Random springs in a harmonic sodalite net: the zero-point energy

Atoms of mass 1 on the infinite sodalite net (the corners and edges of space-filling truncated octahedra) have one displacement x each. A site has 4 neighbours. A bond costs ½K(x_i − x_j)², with K = 1. Independently, with probability 1/3, each bond has its stiffness multiplied by 4.
Bound the quantum ground-state energy per atom, e, with ħ = 1.

Bounds and ranges, including those in percent, are rounded outwards (lower ends down, upper ends up). Gaps and other percentages come from the printed bounds.

Let ξ = 1 or 4 be the factor on a bond's stiffness, so that ξ_k = ⟨ξᵏ⟩ = 2, 6, 22, 86, 342. With D the force-constant matrix in mass-weighted coordinates, e = ½ tr √D per atom. This is 0.96050 to 0.96058 if every ξ = 1, and 1.92101 to 1.92115 if every ξ = 4. It is jointly concave in the ξ's and, as a trace norm, jointly convex in their square roots. By Jensen's inequality, the uniform crystal with ξ = 2 gives e ≤ 1.3585, and that with ξ = 16/9 = ⟨√ξ⟩² gives e ≥ 1.2806. The latter is also the energy of two pure domains, up to rounding.

At most μ₀ = 1 mode per atom can have ω > 0. The moments μ_k = tr Dᵏ per atom are sums over closed walks on the springs. Staying on one has the weight K(1/m_i + 1/m_j), and stepping to another at the same atom ±K/m. Using one bond j times brings a factor ξ_j:
μ₁ = 4ξ₁ = 8
μ₂ = 8ξ₂ + 12ξ₁² = 96
μ₃ = 16ξ₃ + 72ξ₁ξ₂ + 24ξ₁³ = 1408
μ₄ = 32ξ₄ + 192ξ₁ξ₃ + 108ξ₂² + 312ξ₁²ξ₂ + 28ξ₁⁴ = 23024
μ₅ = 64ξ₅ + 480ξ₁ξ₄ + 600ξ₂ξ₃ + 1080ξ₁²ξ₃ + 1200ξ₁ξ₂² + 760ξ₁³ξ₂ + 40ξ₁⁵ = 402848

Now 2e sums ω over the modes, and μ_k sums ω²ᵏ. By Hölder's inequality, e ≤ ½√(μ₀μ₁) ≤ 1.4143 and e ≥ ½√(μ₁³/μ₂) ≥ 1.1547. Polynomials that are nonnegative for ω ≥ 0 and have no odd power beyond ω, summed over the modes, do better:
(ω − 2)²(ω − 4)²(ω² + 12ω + 44) = ω⁶ − 48ω⁴ + 1200ω² − 3456ω + 2816 ≥ 0, so 6912e ≤ 2816μ₀ + 1200μ₁ − 48μ₂ + μ₃, or e ≤ 1.3334.
ω(ω − 3)²(ω − 4)²(61ω³ + 854ω² + 4309ω + 8232) = 61ω⁸ − 3194ω⁶ + 64621ω⁴ − 762480ω² + 1185408ω ≥ 0, so 2370816e ≥ 762480μ₁ − 64621μ₂ + 3194μ₃ − 61μ₄, or e ≥ 1.2607.

Such polynomials with n double roots need the moments up to μ_2n, and the best roots are Gauss nodes. The moments are exact, from an expansion in the fluctuations of ξ with the listed number of terms.
n | μ_2n/μ_(2n−1) | terms | e ≥ | e ≤ | gap/upper bound | seconds from n − 1 to n
2 | 16.4 | 113 | 1.2706 | 1.3334 | 4.7% | 0.003
3 | 18.3 | 873 | 1.3000 | 1.3231 | 1.7% | 0.005
4 | 19.6 | 6458 | 1.3095 | 1.3203 | 0.82% | 0.02
5 | 20.4 | 46774 | 1.3138 | 1.3193 | 0.42% | 0.2
6 | 21.0 | 335018 | 1.3157 | 1.3188 | 0.24% | 0.9
7 | 21.5 | 2383030 | 1.31670 | 1.31857 | 0.14% | 12
In all, 1.31670 ≤ e ≤ 1.31857.

The random mixture lies 2.8% to 3.0% above two pure domains. At other probabilities, with n = 6:
probability | μ₁ | μ₂ | e ≥ | e ≤ | excess over domains
0.1 | 5.2 | 40.28 | 1.06929 | 1.07226 | 1.1% to 1.5%
0.25 | 7 | 74.75 | 1.2297 | 1.2329 | 2.4% to 2.7%
0.5 | 10 | 143 | 1.48068 | 1.48333 | 2.7% to 3.0%
0.75 | 13 | 224.75 | 1.71035 | 1.71231 | 1.7% to 1.9%
0.9 | 14.8 | 280.28 | 1.83836 | 1.84000 | 0.72% to 0.83%